Temple's bound for H₅⁴⁺ as a piece of the body-centred cubic lattice

Nuclei 1–5, each of charge 1, are fixed at (0,0,0), (0,2,0), (1,1,1), (2,0,0) and (2,2,2), in units of 3/√3. An electron in ℝ³, at distances r₁, …, r₅ from them, has H = −½Δ − 1/r₁ − … − 1/r₅ in atomic units. We enclose its ground energy E from a trial function's mean ⟨H⟩ and variance σ².

Bounds are rounded outwards (lower ones down, upper ones up), and gaps come from the printed numbers. Each basis's ⟨H⟩ and Eckart's numerator are rounded up, and ρ and Eckart's denominator down.

The point group Cs makes the sites within {2,4} equivalent. The distances, which the sums use unrounded, are
site | to 1 | to 2 | to 3 | to 4 | to 5 | others' charge/distance, summed | ⟨H⟩ in its 1s orbital
1 | 0 | 3.46 | 3 | 3.46 | 6 | 1.08 | −1.57
2 | 3.46 | 0 | 3 | 4.90 | 4.90 | 1.03 | −1.53
3 | 3 | 3 | 0 | 3 | 3 | 1.33 | −1.82
5 | 6 | 4.90 | 3 | 4.90 | 0 | 0.908 | −1.40

The ground state has no node, so the group leaves it unchanged, and all trial functions below are invariant too. If ρ is at most the next level of that symmetry, then ⟨(H−E)(H−ρ)⟩ ≥ 0, so E ≥ ⟨H⟩ − σ²/(ρ − ⟨H⟩) once ⟨H⟩ < ρ. Birman–Schwinger with N Sturmian shells on each of the 5 sites and a bounded tail certifies these floors under the first three such levels:
N | lowest | second | third | time
2 | −2.76 | −2.73 | −2.72 | 20 ms
4 | −1.97 | −1.75 | −1.69 | 30 ms
6 | −1.91 | −1.61 | −1.49 | 60 ms
8 | −1.89 | −1.58 | −1.45 | 0.2 s
11 | −1.884 | −1.565 | −1.435 | 2.4 s
So take ρ = −1.57.

As a first trial function u, add up
3e^(−r₁²);
2e^(−rᵢ²) for i = 2,4;
4e^(−0.12r₃²) + 10e^(−r₃²);
−e^(−0.12r₅²) + e^(−r₅²).
With T = −½Δ and V = T − H, normalized u has ⟨T⟩ = 0.463, ⟨V⟩ = 2.266, ‖Tu‖² = 0.776, 2⟨Tu,Vu⟩ = 3.120 and ⟨V²⟩ = 6.004. So ⟨H⟩ is in [−1.803, −1.802] and σ² = ‖Hu‖² − ⟨H⟩² ≈ 0.776 − 3.120 + 6.004 − 3.250, from unrounded integrals, is at most 0.411, which gives E ≥ −1.803 − 0.411/0.232 ≥ −3.58.

Now give each site Gaussians with exponents 0.025×2.5ʲ, j = 0–31 for s, 1–10 for p, 1–6 for d and 2–4 for f, and keep their combinations of that symmetry; the interval integrals take 7.0 s. Temple uses the Ritz vector, and Lehmann's bound is Temple's maximized over the basis, which grows in j or in angular momentum, whichever gives the smaller σ². The split is the percentage of σ² within 0.12 of a site, from 0.12 to 1.2, and beyond 1.2 (uncertified).
basis | size | ⟨H⟩ | σ² ≤ | split | Temple | Lehmann | its gap/(−E)
s, j≤3 | 16 | −1.817 | 0.310 | 37/52/11 | −3.08 | −2.91 | 58%
s, j≤6 | 28 | −1.860 | 0.212 | 80/14/6 | −2.60 | −2.45 | 31%
s, j≤10 | 44 | −1.862 | 0.0592 | 65/13/22 | −2.07 | −2.05 | 10%
s, j≤15 | 64 | −1.8623 | 0.0250 | 16/31/53 | −1.948 | −1.933 | 3.8%
sp, j≤15 | 154 | −1.8790 | 0.00642 | 59/14/27 | −1.900 | −1.898 | 1.0%
sp, j≤20 | 174 | −1.87907 | 0.00323 | 19/28/53 | −1.8896 | −1.8869 | 0.42%
spd, j≤20 | 258 | −1.87993 | 0.000538 | 73/8/19 | −1.8817 | −1.8816 | 0.089%
spd, j≤25 | 278 | −1.879933 | 0.000192 | 23/23/54 | −1.88056 | −1.88048 | 0.029%
spdf, j≤25 | 335 | −1.879960 | 6.29×10⁻⁵ | 63/15/22 | −1.88017 | −1.88015 | 0.010%
spdf, j≤31 | 359 | −1.8799606 | 2.70×10⁻⁵ | 13/34/53 | −1.880048 | −1.880027 | 0.0035%
In the last row Temple's bound is 2.70×10⁻⁵/0.310 ≈ 8.7×10⁻⁵ under ⟨H⟩, and beats the Sturmian floor −1.884.

Raising the top exponent from 6.1 to 238 divides σ² by 3.6 and lifts Temple's bound by 0.53, while the unrounded ⟨H⟩ moves by 0.001. A missing cusp costs variance in proportion to (charge × ψ)² at the site. The best ψ has |ψ| = 0.17 at {1}, |ψ| = 0.14 at {2,4}, |ψ| = 0.50 at {3} and |ψ| = 0.065 at {5}, which, counting every site, predicts shares of 9%, 12%, 78% and 1%; within 0.12 of the sites, the row s, j≤6 has 8%, 10%, 80% and 2% (rounded to total 100%).

Leaving out some of the 359 functions moves the two unrounded bounds as follows:
left out | ⟨H⟩ rises by | Lehmann falls by
j>10 | 5.7×10⁻⁶ | 0.10
exponents up to 0.0625 | 7.6×10⁻⁷ | 5.8×10⁻⁶
p | 0.0023 | 0.013
d | 0.00064 | 0.0045
f | 2.7×10⁻⁵ | 0.00033
those on {1} | 0.0052 | 0.0033
those on {2,4} | 0.0089 | 0.014
those on {3} | 0.053 | 0.063
those on {5} | 0.00091 | 0.0011

The second level's floor from N = 2, −2.73, is under E itself and can't serve as ρ. With ρ = −1.75 from N = 4, Temple's last gap would be 0.00021 in place of 8.7×10⁻⁵. Lehmann's method with two levels under ρ = −1.44 gives E ≥ −1.880008. Its floor for the second level of this symmetry, with the second Ritz value, puts that level in [−1.55833, −1.55816], which is [0.32163, 0.32185] above E. By Eckart's inequality, at most (⟨H⟩ − E)/(ρ − E) ≤ 4.8×10⁻⁵/0.310 ≤ 0.00016 of the last Ritz vector's squared norm lies outside the true state. Altogether −1.880008 ≤ E ≤ −1.8799606.